The 4sσ level of NeF¹⁸⁺ at R = 0.5 bohr

An electron in ℝ³ has H = −½Δ − 10/r_A − 9/r_B in atomic units, with A and B fixed 0.5 apart. In ξ = (r_A+r_B)/0.5 and η = (r_B−r_A)/0.5, 4sσ has axial angular momentum m = 0, 3 nodes in ξ and no node in η. We enclose the 4sσ eigenvalue E.

Bounds are rounded outwards (lower ones down, upper ones up). Gaps and percentages come from the printed numbers, unless stated otherwise.

At R = 0 the level is the 4s state of charge 19, at −361/32. At large R, 4sσ becomes A's n = 4 parabolic state with n₁ = 3, n₂ = 0, at −25/8.

With E = −8p², 2r_Ar_B(H−E) splits into
X = −∂(ξ²−1)∂ + p²(ξ²−1) − 9.5ξ on ξ > 1 and Y = −∂(1−η²)∂ + p²(1−η²) − 0.5η on |η| < 1.
Let α be X's fourth eigenvalue, and β Y's lowest. Both grow with p, and they cancel at the p of 4sσ. So any p and λ with α ≥ λ ≥ −β prove E ≥ −8p², and the reverse inequalities prove the reverse.

For a lower bound take p = 1.015 and λ = −0.5, and put ν = 9.5/2p = 950/203 and x = 2.03(ξ−1). Expand in Laguerre functions, f = e^(−x/2) Σ cₖLₖ(x). X is the diagonal 4.06(k+1/2) − ν(ν−1) − 9.5, plus D†D with D = x d/dx + x/2 − 747/203. D†D is a sum of squares that link neighbouring k. Dropping the squares that reach k ≥ 6 can only lower X + 0.5. It leaves a diagonal tail ≥ 0.169 and this form, exact in the proof and rounded here:
−24.19c₀² − 20.13c₁² − 16.07c₂² − 12.01c₃² − 7.951c₄² − 3.891c₅² + (3.680c₀ + c₁)² + (2.680c₁ + 2c₂)² + (1.680c₂ + 3c₃)² + (0.6798c₃ + 4c₄)² + (−0.3202c₄ + 5c₅)².
Gaussian elimination, here and below on the exact form, gives the pivots −10.6 (c₀), −10.7 (c₁), −6.56 (c₂), 1.32 (c₃), 2.56 (c₄), 20.1 (c₅). Each negative one counts an eigenvalue under λ, and with 3 negative pivots, α ≥ −0.5.

On series Σ (2l+1)uₗPₗ(η) of Legendre polynomials, Y − 0.5 has the form Σ [(2l+1)(l²+l−1)uₗ² + 0.5(l+1)(uₗ−uₗ₊₁)² + 1.030225(l+1)(l+2)(uₗ−uₗ₊₂)²/(2l+3)]. Dropping the squares that reach l ≥ 4 leaves a tail ≥ 19 and this symmetric 4×4 band matrix:
l | diagonal | to l+1 | to l+2 | pivot
0 | 0.1868 | −0.5 | −0.6868 | 0.187
1 | 5.736 | −1 | −1.236 | 4.40
2 | 28.19 | −1.5 | – | 23.8
3 | 79.74 | – | – | 79.2
With no negative pivot, β ≥ 0.5 and E ≥ −8(1.015)² ≥ −8.25.

For an upper bound keep every square, but set the coefficients with k ≥ 6 or l ≥ 4 to zero, which can only raise α and β. At p = 1, λ = −0.7 and ν = 19/4, X + 0.7 gives
−24.61c₀² − 20.61c₁² − 16.61c₂² − 12.61c₃² − 8.613c₄² − 4.613c₅² + (3.75c₀ + c₁)² + (2.75c₁ + 2c₂)² + (1.75c₂ + 3c₃)² + (0.75c₃ + 4c₄)² + (−0.25c₄ + 5c₅)² + (−1.25c₅)²,
with pivots −10.6 (c₀), −10.7 (c₁), −6.73 (c₂), 1.05 (c₃), −1.15 (c₄), 23.3 (c₅), so α < −0.7. Y − 0.7 gives Σ [(2l+1)(l²+l−1.2)uₗ² + 0.5(l+1)(uₗ−uₗ₊₁)² + (l+1)(l+2)(uₗ−uₗ₊₂)²/(2l+3)], which is about −0.033 at (u₀, u₁, u₂, u₃) = (1, 0, 0, 0). So β < 0.7 and E < −8.00.

Keeping N Laguerre and L Legendre terms, and tuning p, gives these bounds on E. The spreads are the distances between the two bounds on α, and on β, at the true p.
N | L | α spread | β spread | lower | upper | gap/(−E) | time
0 | 0 | – | – | −14.6 | none | – | 5 ms
5 | 2 | 4 | 0.7 | −9.58 | −8.07 | 19% | 7 ms
6 | 4 | 0.4 | 0.001 | −8.172 | −8.085 | 1.1% | 7 ms
8 | 4 | 1×10⁻⁵ | 0.001 | −8.08629 | −8.08570 | 0.0073% | 8 ms
8 | 6 | 1×10⁻⁵ | 2×10⁻⁷ | −8.0857188 | −8.0857130 | 7.2×10⁻⁵% | 6 ms
10 | 6 | 6×10⁻⁷ | 2×10⁻⁷ | −8.08571785 | −8.08571748 | 4.6×10⁻⁶% | 7 ms
The first row, with no squares, solves 14p + 4.75/p − 22.5625/p² = 10. With long cuts but one whole group of squares omitted, the bound is −13.6 without D†D (68% too low), −8.40 without p²(1−η²) (3.9% too low) and −8.30 without 0.5(1−η) (2.7% too low).

Uncertified, the eigenfunctions of X and Y for 4sσ have ⟨ξ⟩ = 3.280, ⟨ξ²⟩ = 17.83, ⟨η⟩ = 0.200 and ⟨η²⟩ = 0.376. So ⟨1/r_A⟩ = 4(3.280 + 0.200)/(17.83 − 0.376) = 0.798, ⟨1/r_B⟩ = 4(3.280 − 0.200)/(17.83 − 0.376) = 0.706. Their unrounded values give ⟨−½Δ⟩ = 6.24 and, by the virial theorem, dE/dR = 3.7.

Going through the united atom's n = 4 shell, cuts that reach a gap of 0.01% before rounding give:
level | ξ, η nodes | p | N | L | E
4sσ | 3, 0 | 1.0 | 7 | 4 | [−8.0863, −8.0856]
4pσ | 2, 1 | 1.2 | 4 | 5 | [−11.519, −11.517]
4pπ | 2, 0 | 1.1 | 5 | 4 | [−9.1361, −9.1357]
4dσ | 1, 2 | 1.3 | 4 | 6 | [−13.818, −13.816]
4dπ | 1, 1 | 1.2 | 4 | 5 | [−11.410, −11.409]
4dδ | 1, 0 | 1.1 | 4 | 4 | [−9.9582, −9.9578]
4fσ | 0, 3 | 1.2 | 4 | 6 | [−12.304, −12.302]
4fπ | 0, 2 | 1.2 | 4 | 5 | [−11.878, −11.876]
4fδ | 0, 1 | 1.2 | 3 | 4 | [−11.202, −11.200]
4fφ | 0, 0 | 1.1 | 3 | 3 | [−10.502, −10.500]
This proves 4dσ < 4fσ < 4fπ < 4pσ < 4dπ < 4fδ < 4fφ < 4dδ < 4pπ < 4sσ.